Is the ground state in a magnetic field rotationally symmetric?

(a) A particle in the plane has H = −∇² − BL + B²r²/4 + v, with L its angular momentum, B = 10 and v = r²/4 + 1/(2r⁴). Let E(m) be its lowest energy with L = m. Without a field the ground state has m = 0. Prove or refute that it still has.
(b) As in (a), with v = r²/4 + 8/r⁴.

Bounds are rounded outwards (lower ones down, upper ones up). Differences and percentages come from the rounded numbers as printed.

(a) For ψ = rᵐe^(imθ)f(r) with m ≥ 0, f is a radial function in 2m + 2 dimensions with V = v + B²r²/4 − mB, and E(−m) = E(m) + 2mB.

For m = 5, V = 101r²/4 − 50 + 1/(2r⁴). Take f = φ = e^(−5r²/2), so that f′/φ = −5r. Averaging over the normalized φ², ⟨rⁿ⁺²⟩/⟨rⁿ⟩ = (n + 12)/10, so ⟨1/r⁴⟩ = 5/4 and ⟨r²⟩ = 6/5. Then
  kinetic = ⟨25r²⟩ = 30
  potential = ⟨101r²/4 − 50 + 1/(2r⁴)⟩ = 303/10 − 50 + 5/8 = −763/40
and E(5) ≤ 30 − 763/40 = 437/40 < 10.93.

For m = 0, V = 101r²/4 + 1/(2r⁴). For real W(r), integrating ‖ψ′ + Wψ‖² by parts gives H = A†A + U, with A = d/dr + W and U = V + div W − W², where div W = W′ + W/r (it is enough to treat ψ that vanish near r = 0). As A†A ≥ 0, E(0) ≥ inf U, and a number lies under U if the difference can be written with no negative term. With W = ar, U = (101/4 − a²)r² + 2a + 1/(2r⁴), and inf U is largest near a = 2.63. For W = 3r,
  div W = 6 and W² = 9r²
  U = 65r²/4 + 6 + 1/(2r⁴)
  r⁴(U − 31/2) = 65r⁶/4 − 19r⁴/2 + 1/2 = (r² − 2/5)²(65r²/4 + 3) + (1/2)(r² − 1/5)² ≥ 0
so E(0) ≥ 31/2 = 15.5.

So the claim is false. Uncertified, the levels for m = 0 to 5 are 25.249, 17.552, 13.654, 11.950, 11.229 and 10.910. The proved E(0) − E(5) ≥ 15.5 − 10.93 = 4.57 is 32% of the numerical difference.

(b) For m = 5, V = 101r²/4 − 50 + 8/r⁴. Take f = φ = r³ e^(−3r²), so that f′/φ = 3/r − 6r. Averaging over the normalized φ², ⟨rⁿ⁺²⟩/⟨rⁿ⟩ = (n + 18)/12, so ⟨1/r⁴⟩ = 9/14, ⟨1/r²⟩ = 3/4 and ⟨r²⟩ = 3/2. Then
  kinetic = ⟨36r² − 36 + 9/r²⟩ = 54 − 36 + 27/4 = 99/4
  potential = ⟨101r²/4 − 50 + 8/r⁴⟩ = 303/8 − 50 + 36/7 = −391/56
and E(5) ≤ 99/4 − 391/56 = 995/56 < 17.77.

For m = 0, V = 101r²/4 + 8/r⁴. With W = ar, U = (101/4 − a²)r² + 2a + 8/r⁴, and inf U is largest near a = 1.14. For W = r,
  div W = 2 and W² = r²
  U = 97r²/4 + 2 + 8/r⁴
  r⁴(U − 33) = 97r⁶/4 − 31r⁴ + 8 = (97/4)r²(r² − 4/5)² + (39/5)(r² − 1)² + 2r²/25 + 1/5 ≥ 0
so E(0) ≥ 33.

So the claim is false. Uncertified, the levels for m = 0 to 5 are 44.862, 35.919, 29.002, 23.870, 20.193 and 17.618. The proved E(0) − E(5) ≥ 33 − 17.77 = 15.23 is 56% of the numerical difference.